How many s, p, d, f and g electrons does Bi⁹⁺ have?

The bismuth ion Bi⁹⁺ has 74 electrons and a fixed nucleus, with H = Σᵢ(−½∇ᵢ² − 83/rᵢ) + W (continuum, nonrelativistic, atomic units), where W sums 1/rᵢⱼ over 2701 pairs. Let n count the electrons with orbital angular momentum l. Bound ⟨n⟩ in an exact ground state, of energy E.

Bounds are rounded outwards (lower ones down, upper ones up). The gap and percentages come from the printed numbers.

The Hartree–Fock determinant [Xe] 4f¹⁴ 5d⁶ ⁵D gives E ≤ −20073. So for any number t, a lower bound L on H + tn gives, in the ground state, t⟨n⟩ ≥ L − E ≥ L + 20073. Smearing the 74 electrons to Gaussians of width s lowers their repulsion, and their difference from a screening charge (charges q shaped like exp(−r²/a²)) has a positive Coulomb energy. Dropping that square gives Onsager's inequality W ≥ Σᵢu(rᵢ) − D, with u(r) = maxₛ[Σq erf(r/√(a² + s²))/r − 1/(√(2π)s)] and D = ΣΣqq′/√(π(a² + a′²)). That leaves independent electrons, whose lowest levels we add up. At t = 0, (q, a) = (3.6, 0.025), (14.3, 0.092), (32.4, 0.28), (23.4, 0.72) gives D ≤ 7503.50 (the unrounded sum of self-energies near 207, 887, 1496, 303 and cross terms near 609, 468, 132, 1774, 520, 1107). At a few radii, with one term for each Gaussian and the smeared electron's self-energy last, adding the terms as rounded:

r | best s | u(r) | screened charge 83 − ru
0.01 | 0.013 | 138 + 173 + 130 + 37 − 31 = 447 | 78.5
0.03 | 0.018 | 100 + 166 + 130 + 37 − 22 = 411 | 70.7
0.1 | 0.037 | 35.9 + 121.0 + 124.2 + 36.4 − 10.8 = 306.7 | 52.3
0.3 | 0.087 | 12.0 + 47.6 + 92.0 + 34.4 − 4.6 = 181.4 | 28.6
1 | 0.32 | 3.60 + 14.30 + 32.37 + 21.70 − 1.25 = 70.72 | 12.3
3 | 1.2 | 1.20 + 4.76 + 10.79 + 7.78 − 0.33 = 24.20 | 10.4

Lower bounds on the filled levels of −½∇² − 83/r + u are 1s² −3011.77, 2s² −518.80, 2p⁶ −501.90, 3s² −130.46, 3p⁶ −122.00, 3d¹⁰ −105.75, 4s² −34.61, 4p⁶ −30.78, 4d¹⁰ −23.55, 4f¹⁴ −13.64, 5s² −10.58, 5p⁶ −9.17, 5d⁶ −6.71, so E ≥ −12919.76 − 7503.50 ≥ −20424. That gap, 351 or 1.7% of the upper bound's size, gets divided by t, so t can't be small, while a large t distorts the atom.

The term tn shifts every level of one l by t, so t > 0 bounds the count from below and t < 0 from above. Each time the screening is refitted and the levels are refilled. An l that the determinant leaves empty is only lowered. The table has the best t tried from a round series, and, if that gives information, a smaller and a larger one.

l | t | L | count
s | 200 | −19300 | ≥ 3.8
s | 500 | −18100 | ≥ 3.9
s | 1000 | −17044 | ≥ 3.0
s | −15 | −20656 | ≤ 38.9
s | −30 | −21011 | ≤ 31.3
s | −70 | −22437 | ≤ 33.8
p | 50 | −19631 | ≥ 8.8
p | 100 | −19031 | ≥ 10.4
p | 200 | −18259 | ≥ 9.0
p | −15 | −20869 | ≤ 53.1
p | −30 | −21444 | ≤ 45.7
p | −70 | −23452 | ≤ 48.3
d | 50 | −19680 | ≥ 7.8
d | 100 | −19180 | ≥ 8.9
d | 200 | −18921 | ≥ 5.7
d | −20 | −21100 | ≤ 51.4
d | −50 | −22517 | ≤ 48.9
d | −100 | −25295 | ≤ 52.3
f | 3000 | −20231 | ≥ −0.1 (no information)
f | −15 | −20780 | ≤ 47.2
f | −30 | −21230 | ≤ 38.6
f | −70 | −22961 | ≤ 41.3
g | −15 | −20534 | ≤ 30.8
g | −30 | −20871 | ≤ 26.6
g | −70 | −22387 | ≤ 33.1

With the p levels raised by 100, (q, a) = (3.3, 0.024), (13.4, 0.087), (30.5, 0.26), (26.1, 0.79) gives D ≤ 7145.21 and, per electron, the lower bounds 1s² −3019.06, 2s² −525.50, 2p⁶ −408.71, 3s² −136.75, 3d¹⁰ −112.18, 4s² −39.57, 4d¹⁰ −28.50, 3p⁶ −28.34, 4f¹⁴ −18.67, 5s² −12.82, 5d¹⁰ −8.52, 6s² −5.44, 5f⁶ −5.26, so H + tn ≥ −11885.52 − 7145.21 ≥ −19031. Compared with t = 0, the filling has 4 more in 5d, 6 more in 5f and 2 more in 6s, with 6 fewer in 4p and 6 fewer in 5p. Hence the p count is ≥ (−19031 + 20073)/100 ≥ 10.4.

With the d levels lowered by 50, (q, a) = (4, 0.027), (17.4, 0.1), (25.1, 0.32), (25.9, 1.3) gives D ≤ 6044.27 and, per electron, the lower bounds 1s² −3039.25, 2s² −546.42, 2p⁶ −529.16, 3d¹⁰ −184.05, 3s² −158.56, 3p⁶ −150.15, 4d¹⁰ −95.41, 5d¹⁰ −67.80, 6d¹⁰ −57.54, 4s² −56.21, 7d¹⁰ −53.82, 4p⁴ −52.41, so H + tn ≥ −16472.58 − 6044.27 ≥ −22517. Compared with t = 0, the filling has 4 more in 5d, 10 more in 6d and 10 more in 7d, with 2 fewer in 4p, 14 fewer in 4f, 2 fewer in 5s and 6 fewer in 5p. Hence the d count is ≤ (−22517 + 20073)/(−50) ≤ 48.9.

With the g levels lowered by 30, (q, a) = (4, 0.027), (17.5, 0.1), (30.5, 0.36), (20.6, 1.2) gives D ≤ 6367.12 and, per electron, the lower bounds 1s² −3034.14, 2s² −541.21, 2p⁶ −523.98, 3s² −152.77, 3p⁶ −144.41, 3d¹⁰ −128.46, 4s² −50.17, 4p⁶ −46.37, 4d¹⁰ −39.38, 5g¹⁸ −36.15, 6g¹⁰ −32.95, so H + tn ≥ −14503.74 − 6367.12 ≥ −20871. Compared with t = 0, the filling has 18 more in 5g and 10 more in 6g, with 14 fewer in 4f, 2 fewer in 5s, 6 fewer in 5p and 6 fewer in 5d. Hence the g count is ≤ (−20871 + 20073)/(−30) ≤ 26.6.

Taking the best rows, and that each count lies between 0 and 74:

l | determinant | certified
s | 2 + 2 + 2 + 2 + 2 | 3.9 to 31.3
p | 6 + 6 + 6 + 6 | 10.4 to 45.7
d | 10 + 10 + 6 | 8.9 to 48.9
f | 14 | 0.0 to 38.6
g | 0 | 0.0 to 26.6

The lower bounds account for 23.2 of the 74 electrons, or 31%. The table shows a positive mean count for s, p and d, and leaves that open for f and g.